Two-electron density-matrix bounds for CNS, (7e, 6o)

The model geometry is linear, with these bond lengths in Å: N–S 1.61; C–N 1.19. H is the Coulomb Hamiltonian of 7 electrons in the 6 natural orbitals of a ²B₂ CASSCF/cc-pVDZ solution, with 11 inner orbitals (9 a₁, 1 b₁, 1 b₂) kept full. This finite model is defined by its integrals in double precision, and its lower bounds say nothing about the continuum.

Orbitals (C2v labels; main atomic weights):
1 (b₁): S 3pπ
2 (b₂): π(N–S, C–N); N 2p 67%, C 2p 23%
3 (b₁): π(C–N); N 2p 63%, C 2p 34%
4 (b₂): S 3pπ
5 (b₁): π*(C–N); C 2p 62%, N 2p 32%
6 (b₂): π*(C–N); C 2p 64%, N 2p 29%

The determinant Φ with occupations |222100⟩ and unpaired spins up lies at −489.7662 hartree. E is H's lowest doublet eigenvalue, in millihartree (mEh) from there, and −E will be called the correlation energy. How closely does each positivity condition bound E, and what does it forbid?

Energy bounds are rounded outwards (lower ones down, upper ones up). The gaps and percentages that follow come from the printed numbers, and are rounded down where marked ≥.

⟨H⟩ is linear in the one- and two-electron density matrices (the moments), so its minimum under conditions that every state obeys is a lower bound, here certified in interval arithmetic. The minimizing moments are called the optimum. With annihilators a, occupations n = a†a and their total N, ⟨B†B⟩ ≥ 0 for any linear combination B of monomials aa (D), a†a† (Q) or a†a (G). For aaa (T1) or a†aa (T2), the three-electron terms cancel in ⟨B†B + BB†⟩ ≥ 0. With S_z = S = 1/2, the sum rules are ⟨X(N↑ − 4)⟩ = ⟨X(N↓ − 3)⟩ = ⟨XS₊⟩ = 0 for X = 1 or a†a. They fix 6 ↑↑, 12 ↑↓ and 3 ↓↓ electron pairs, and 1, 6 and 3 hole pairs. The 498 distinct moments fill blocks of these sizes.
operators | A₁ | A₂ | B₁ | B₂
D, Q, ΔS_z = 0 | 18 | 18 | 0 | 0
D, Q, ΔS_z = ±1 | 6 | 9 | 0 | 0
G, ΔS_z = 0 | 36 | 36 | 0 | 0
G, ΔS_z = ±1 | 18 | 18 | 0 | 0
T1, ΔS_z = ±1/2 | 0 | 0 | 45 | 45
T1, ΔS_z = ±3/2 | 0 | 0 | 10 | 10
T2, ΔS_z = ±1/2 | 0 | 0 | 153 | 153
T2, ΔS_z = ±3/2 | 0 | 0 | 45 | 45

H couples Φ by V = 217 mEh to a function with occupations |211111⟩ that lies Δ = 1307 above it, so those two alone reach about Δ/2 − √(V² + Δ²/4) = −35. Full CI (105 ²B₂ functions) gives a state Ψ with the leading weights |222100⟩ 0.948, |211111⟩ 0.017, |220120⟩ 0.015, |202102⟩ 0.0093, |212101⟩ 0.0024, |112210⟩ 0.0020 and occupations 1.998, 1.956, 1.948, 0.999, 0.055, 0.045. Another doublet lies only about 2.5 mEh higher, so an optimum may resemble a mixture of states more than Ψ. Ψ proves E ≤ −69.279 and is numerically exact, so a lower bound's gap to that is its own slack. Among cheaper upper bounds, CISD (44 functions) gives −66.6, CISDT (86 functions) gives −67.75 and CISDTQ (104 functions) gives −69.279, with excitations counted by orbital occupations.

In the ladder, Pauli caps each spin orbital at one electron. An eigenvalue is the least value of a condition's mean square over B with coefficients of norm 1, and the last column has those below −10⁻⁵ of the next two conditions, at each optimum.
conditions | E ≥ | gap | gap over −E | seconds | eigenvalues
D | −2079 | 2009.721 | 2901% | 0.2 | Q −2.2, G −8.1
D+Pauli | −2049 | 1979.721 | 2858% | 0.2 | Q −1.0, G −4.5
DQ | −260.5 | 191.221 | 276% | 0.3 | G −0.47, T1 −0.23
DG | −79.42 | 10.141 | 15% | 0.4 | Q −0.067, T1 −0.067
DQG | −74.19 | 4.911 | 7.1% | 0.5 | T1 −0.0096, T2 −0.014
DQG+T1 | −71.66 | 2.381 | 3.4% | 0.9 | T2 −0.0021
DQG+T2 | −69.825 | 0.546 | 0.79% | 4.7 | T1 −0.00002
DQG+T1+T2 | −69.824 | 0.545 | 0.79% | 5.4 | –

D alone lets orbital 3 [π(C–N)] hold 2.94 electrons, and Pauli closes 1.5% of the D gap.

The D+Pauli optimum violates Q, for example on orbitals 2 [π(N–S, C–N)] and 4 [S 3pπ]. For B = a†₂↑a†₄↑, B†B = (1−n₂↑)(1−n₄↑) = 1 − n₂↑ − n₄↑ + n₂↑n₄↑ has the rounded mean 0.000 in Ψ, but −0.951 in that optimum. In all, Q closes 90% of the D+Pauli gap. Imposing this inequality alone gains next to nothing. All of Q on these 2 orbitals gives E ≥ −1789, or 15% of the gain from Q.

The DQ optimum violates G, for example on orbitals 2 [π(N–S, C–N)], 3 [π(C–N)] and 5, 6 [π*(C–N)]. Take B₁ = a†₅↓a₃↓, B₂ = a†₃↑a₅↑ and B₃ = a†₂↓a₆↓.
rounded mean of | Ψ | DQ
B₁†B₁ = n₃↓(1−n₅↓) = n₃↓ − n₃↓n₅↓ | 0.972 | 0.839
B₂†B₂ = (1−n₃↑)n₅↑ = n₅↑ − n₃↑n₅↑ | 0.025 | 0.098
B₃†B₃ = (1−n₂↓)n₆↓ = n₆↓ − n₂↓n₆↓ | 0.020 | 0.098
B₁†B₂ = a†₃↓a₅↓a†₃↑a₅↑ = a†₃↑a†₃↓a₅↓a₅↑ | −0.123 | −0.289
B₁†B₃ = a†₃↓a₅↓a†₂↓a₆↓ = −a†₂↓a†₃↓a₆↓a₅↓ | 0.051 | 0.283
B₂†B₃ = a†₅↑a₃↑a†₂↓a₆↓ = −a†₂↓a†₅↑a₆↓a₃↑ | −0.012 | −0.002
For B = B₁ + 2B₂ − 2B₃, the last column gives ⟨B†B⟩ = 0.839 + 4×0.098 + 4×0.098 − 4×0.289 − 4×0.283 + 8×0.002 = −0.649, against 0.552 in Ψ. In all, G closes 97% of the DQ gap. Imposing this 3×3 block alone gives E ≥ −250.5, or 5.4% of the gain from G. All of G on these 4 orbitals gives E ≥ −139.0, or 65% of that gain.

The DG optimum violates Q, for example on orbitals 1 [S 3pπ], 2 [π(N–S, C–N)], 3 [π(C–N)] and 4 [S 3pπ]. Take B₁ = a†₂↓a†₃↓ and B₂ = a†₁↓a†₄↓.
rounded mean of | Ψ | DG
B₁†B₁ = (1−n₂↓)(1−n₃↓) = 1 − n₂↓ − n₃↓ + n₂↓n₃↓ | 0.004 | 0.011
B₂†B₂ = (1−n₁↓)(1−n₄↓) = 1 − n₁↓ − n₄↓ + n₁↓n₄↓ | 0.000 | −0.001
B₁†B₂ = a₃↓a₂↓a†₁↓a†₄↓ = a†₁↓a†₄↓a₃↓a₂↓ | 0.000 | 0.058
The last column's −0.001 for B₂ is already impossible, and the cross term makes it worse. For B = B₁ − B₂, ⟨B†B⟩ = 0.011 − 0.001 − 2×0.058 = −0.106, against 0.004 in Ψ. In all, Q closes 52% of the DG gap. Imposing this 2×2 block alone gives E ≥ −77.50, or 37% of the gain from Q. All of Q on these 4 orbitals gives E ≥ −76.75, or 51% of that gain.

The DQG optimum violates T1, for example on orbitals 1 [S 3pπ], 3 [π(C–N)] and 5 [π*(C–N)]. For B = a₅↓a₃↓a₁↓ (braces are anticommutators), {B†, B} = n₁↓n₃↓n₅↓ + (1−n₁↓)(1−n₃↓)(1−n₅↓) = 1 − n₁↓ − n₃↓ − n₅↓ + n₁↓n₃↓ + n₁↓n₅↓ + n₃↓n₅↓ has the mean 0.001 in Ψ, but −0.008 in that optimum. In all, T1 closes 52% of the DQG gap. Imposing this inequality alone gives E ≥ −74.03, or 6.3% of the gain from T1. All of T1 on these 3 orbitals gives E ≥ −73.91, or 11% of that gain.

The DQG optimum violates T2, for example on orbitals 1 [S 3pπ], 2 [π(N–S, C–N)], 3 [π(C–N)] and 5, 6 [π*(C–N)]. Take B₁ = a†₆↓a₅↓a₁↓ and B₂ = a†₂↓a₃↓a₁↓.
rounded mean of | Ψ | DQG
{B₁†, B₁} = n₁↓n₅↓(1−n₆↓) + (1−n₁↓)(1−n₅↓)n₆↓ = n₆↓ + n₁↓n₅↓ − n₁↓n₆↓ − n₅↓n₆↓ | 0.023 | 0.019
{B₂†, B₂} = n₁↓(1−n₂↓)n₃↓ + (1−n₁↓)n₂↓(1−n₃↓) | 0.020 | 0.003
{B₁†, B₂} = [n₁↓ + (1−n₁↓)]a†₂↓a†₅↓a₆↓a₃↓ = a†₂↓a†₅↓a₆↓a₃↓ | 0.017 | 0.016
In the last column the cross term's size exceeds the Cauchy–Schwarz limit √(0.019×0.003) = 0.008. For B = B₁ − B₂, ⟨B†B + BB†⟩ = 0.019 + 0.003 − 2×0.016 = −0.010, against 0.009 in Ψ. In all, T2 closes 89% of the DQG gap. Imposing this 2×2 block alone gives E ≥ −74.10, or 2.1% of the gain from T2. All of T2 on these 5 orbitals gives E ≥ −72.73, or 33% of that gain.

The DQG+T1 optimum violates T2, for example on orbitals 2 [π(N–S, C–N)], 4 [S 3pπ] and 5, 6 [π*(C–N)]. Take B₁ = a†₄↓a₄↑a₂↑, B₂ = a†₂↓a₆↑a₄↑, B₃ = a†₅↓a₆↑a₅↑ and B₄ = a†₂↓a₆↑a₂↑, with {B₁†, B₃} = 0.
rounded mean of | Ψ | DQG+T1
{B₁†, B₁} = n₂↑n₄↑(1−n₄↓) + (1−n₂↑)(1−n₄↑)n₄↓ = n₄↓ + n₂↑n₄↑ − n₂↑n₄↓ − n₄↑n₄↓ | 0.97253 | 0.84955
{B₂†, B₂} = (1−n₂↓)n₄↑n₆↑ + n₂↓(1−n₄↑)(1−n₆↑) | 0.01064 | 0.01141
{B₃†, B₃} = n₅↑(1−n₅↓)n₆↑ + (1−n₅↑)n₅↓(1−n₆↑) | 0.00750 | 0.00701
{B₄†, B₄} = n₂↑(1−n₂↓)n₆↑ + (1−n₂↑)n₂↓(1−n₆↑) | 0.00394 | 0.00414
{B₁†, B₂} = −[n₄↑ + (1−n₄↑)]a†₂↑a†₂↓a₆↑a₄↓ = −a†₂↑a†₂↓a₆↑a₄↓ | 0.00214 | 0.00308
{B₁†, B₄} = −[n₂↑ + (1−n₂↑)]a†₂↓a†₄↑a₆↑a₄↓ = −a†₂↓a†₄↑a₆↑a₄↓ | 0.03921 | 0.03610
{B₂†, B₃} = [n₆↑ + (1−n₆↑)]a†₄↑a†₅↓a₅↑a₂↓ = a†₄↑a†₅↓a₅↑a₂↓ | 0.00081 | 0.00093
{B₂†, B₄} = [(1−n₂↓)n₆↑ − n₂↓(1−n₆↑)]a†₄↑a₂↑ = −(n₂↓ − n₆↑)a†₄↑a₂↑ | −0.00360 | −0.00388
{B₃†, B₄} = [n₆↑ + (1−n₆↑)]a†₂↓a†₅↑a₅↓a₂↑ = a†₂↓a†₅↑a₅↓a₂↑ | 0.00221 | 0.00269
For B = B₁ − 8B₂ + 9B₃ − 20B₄, the last column gives ⟨B†B + BB†⟩ = 0.84955 + 64×0.01141 + 81×0.00701 + 400×0.00414 − 16×0.00308 − 40×0.03610 − 144×0.00093 − 320×0.00388 − 360×0.00269 = −0.03360, against 0.17011 in Ψ. In all, T2 closes 77% of the DQG+T1 gap. Imposing this 4×4 block alone gains next to nothing. All of T2 on these 4 orbitals gains next to nothing.

The optima's moments, here and above, are uncertified. In this selection, n with no arrow counts both spins, and S is an orbital's spin.
rounded mean of | Ψ | DQG+T1+T2 | DQG+T1 | DQG | DQ
n₁ | 1.998 | 1.992 | 1.894 | 1.731 | 1.608
n₂ | 1.956 | 1.954 | 1.953 | 1.952 | 1.816
n₃ | 1.948 | 1.945 | 1.921 | 1.882 | 1.741
n₄ | 0.999 | 1.006 | 1.123 | 1.320 | 1.418
n₅ | 0.055 | 0.056 | 0.059 | 0.060 | 0.209
n₆ | 0.045 | 0.047 | 0.050 | 0.054 | 0.208
a†₅↑a†₅↓a₃↓a₃↑ | −0.123 | −0.124 | −0.126 | −0.127 | −0.289
a†₆↑a†₆↓a₂↓a₂↑ | −0.097 | −0.099 | −0.102 | −0.107 | −0.256
a†₆↑a†₆↓a₃↓a₃↑ | −0.015 | −0.015 | −0.013 | −0.022 | −0.003
S₃·S₅ | −0.013 | −0.013 | −0.014 | −0.012 | 0.001
S₂·S₆ | −0.011 | −0.011 | −0.012 | −0.011 | −0.002

So −69.824 ≤ E ≤ −69.279. CISD provably holds at least 66.6/74.19 ≥ 89.7% of the correlation energy by DQG, and 66.6/69.824 ≥ 95.3% by DQG+T1+T2.